A particle in a polyiamond of 17 triangles

▲A ▼B ▲C ▼D ▲E ▼F ·· ··
▼G ▲H ▼I ▲J ▼K ▲L ▼M ▲N
·· ▼O ▲P ▼Q ·· ·· ·· ··

These equilateral triangles of side 1 are joined along their common edges. Bound the lowest eigenvalue λ₁ of the continuum −∇² with hard walls. How much must be known about the higher levels?

Bounds are rounded outwards (lower ones down, upper ones up), and the tabulated levels μ are rounded down and Ritz values up. Gaps come from the printed bounds.

The area is 17√3/4, so Faber–Krahn gives λ₁ ≥ 2.468. Along the three lattice directions, chord lengths ℓ are at most (4, 3, 3) in H, I and J; (3, 3, 3) in C; (4, 3, 2) in G and K. Each chord costs at least π²/ℓ², |∇ψ|² is 2/3 of the three squared derivatives' sum, and no triangle, listed or not, has a smaller Σ1/ℓ² than the first, so λ₁ ≥ (2π²/3)(1/16 + 1/9 + 1/9) ≥ 1.873.

Crouzeix–Raviart functions are linear on each triangle and match only at edge midpoints. Their lowest level μ obeys μu = 16u − 4s, where s sums u over the other edges of an edge's two triangles. By Collatz–Wielandt, the largest s/u for any positive u on the 19 inner edges bounds μ from below:

edge | u | s | s/u ≤
AB | 18 | 17 + 41 = 58 | 3.223
AG | 17 | 18 + 37 = 55 | 3.236
BC | 41 | 18 + 46 + 70 = 134 | 3.269
CD | 46 | 41 + 70 + 39 = 150 | 3.261
CI | 70 | 41 + 46 + 67 + 77 = 231 | 3.300
DE | 39 | 46 + 28 + 53 = 127 | 3.257
EF | 28 | 39 + 53 = 92 | 3.286
EK | 53 | 39 + 28 + 67 + 41 = 175 | 3.302
GH | 37 | 17 + 67 + 37 = 121 | 3.271
HI | 67 | 70 + 37 + 37 + 77 = 221 | 3.299
HO | 37 | 37 + 67 + 18 = 122 | 3.298
IJ | 77 | 70 + 67 + 67 + 50 = 254 | 3.299
JK | 67 | 53 + 77 + 50 + 41 = 221 | 3.299
JQ | 50 | 77 + 67 + 21 = 165 | 3.300
KL | 41 | 53 + 67 + 14 = 134 | 3.269
LM | 14 | 41 + 5 = 46 | 3.286
MN | 5 | 14 | 2.800
OP | 18 | 37 + 21 = 58 | 3.223
PQ | 21 | 50 + 18 = 68 | 3.239

So μ ≥ 16 − 4×175/53 = 148/53, from EK. Liu's bound 1/λ₁ ≤ 1/μ + (0.1893h)² allows for what such functions miss on triangles of side h. With h = 1 it gives λ₁ ≥ 2.538. From above, take a continuous piecewise linear ψ with these values on the lattice with h = 1/2, where dots lie on the wall:

     ·   ·   ·   ·   ·   ·   ·
   ·   7  11  12   9   4   ·
 ·   7  15  20  17  10   ·   ·   ·
   ·  11  19  20  13   5   1   0   ·
     ·  11  16  12   ·   ·   ·   ·   ·
       ·   7   7   ·
         ·   ·   ·

With Σψ² = 3170 and Σψψ′ = 7653 over neighbouring pairs, λ₁ ≤ 32(9510 − 7653)/(9510 + 7653) ≤ 3.463. On finer meshes, the same two methods give:

h | edges | μ | lower | upper | gap/upper | time
1/2 | 89 | 3.099 | 3.015 | 3.457 | 13% | 10 ms
1/4 | 382 | 3.18156 | 3.159 | 3.293 | 4.1% | 20 ms
1/8 | 1580 | 3.2089 | 3.203 | 3.246 | 1.3% | 50 ms
1/16 | 6424 | 3.218 | 3.216 | 3.232 | 0.50% | 0.4 s (also bounding λ₂ to λ₅)

The finest mesh also proves λ₂ ≥ ρ = 7.1. For a normalized trial state u of energy Λ < ρ and a field σ with div σ = −Λu, let η² = ∫|σ − ∇u|². Lehmann–Goerisch gives 1/λ₁ ≤ 1/Λ + ρη²/(Λ²(ρ − Λ)).

degree | triangles | η² | lower | upper Λ | gap/upper | time
2 | 68 | 0.021 | 3.201 | 3.240 | 1.2% | 20 ms
4 | 68 | 0.0044 | 3.2186 | 3.2267 | 0.25% | 20 ms
2 | 124, graded | 0.0044 | 3.2199 | 3.2280 | 0.25% | 20 ms
4 | 180, graded | 2.24×10⁻⁵ | 3.223863 | 3.223905 | 0.0013% | 40 ms

Keep degree 4 without grading, whose lowest Ritz values are 3.2267, 7.151, 8.375 and 12.69. With n states, ρ must bound level n + 1 and exceed the n-th of these.

n | source of ρ | ρ | λ₁ ≥ | gap/3.2267
1 | two equal discs (Krahn–Szegő) | 4.93 | 3.213 | 0.42%
1 | h = 1/2 | 6.20 | 3.2175 | 0.29%
1 | h = 1/4 | 6.83 | 3.2183 | 0.26%
1 | h = 1/16 | 7.10 | 3.2186 | 0.25%
2 | h = 1/16 | 8.35 | 3.2193 | 0.23%
4 | h = 1/16 | 14.1 | 3.2208 | 0.18%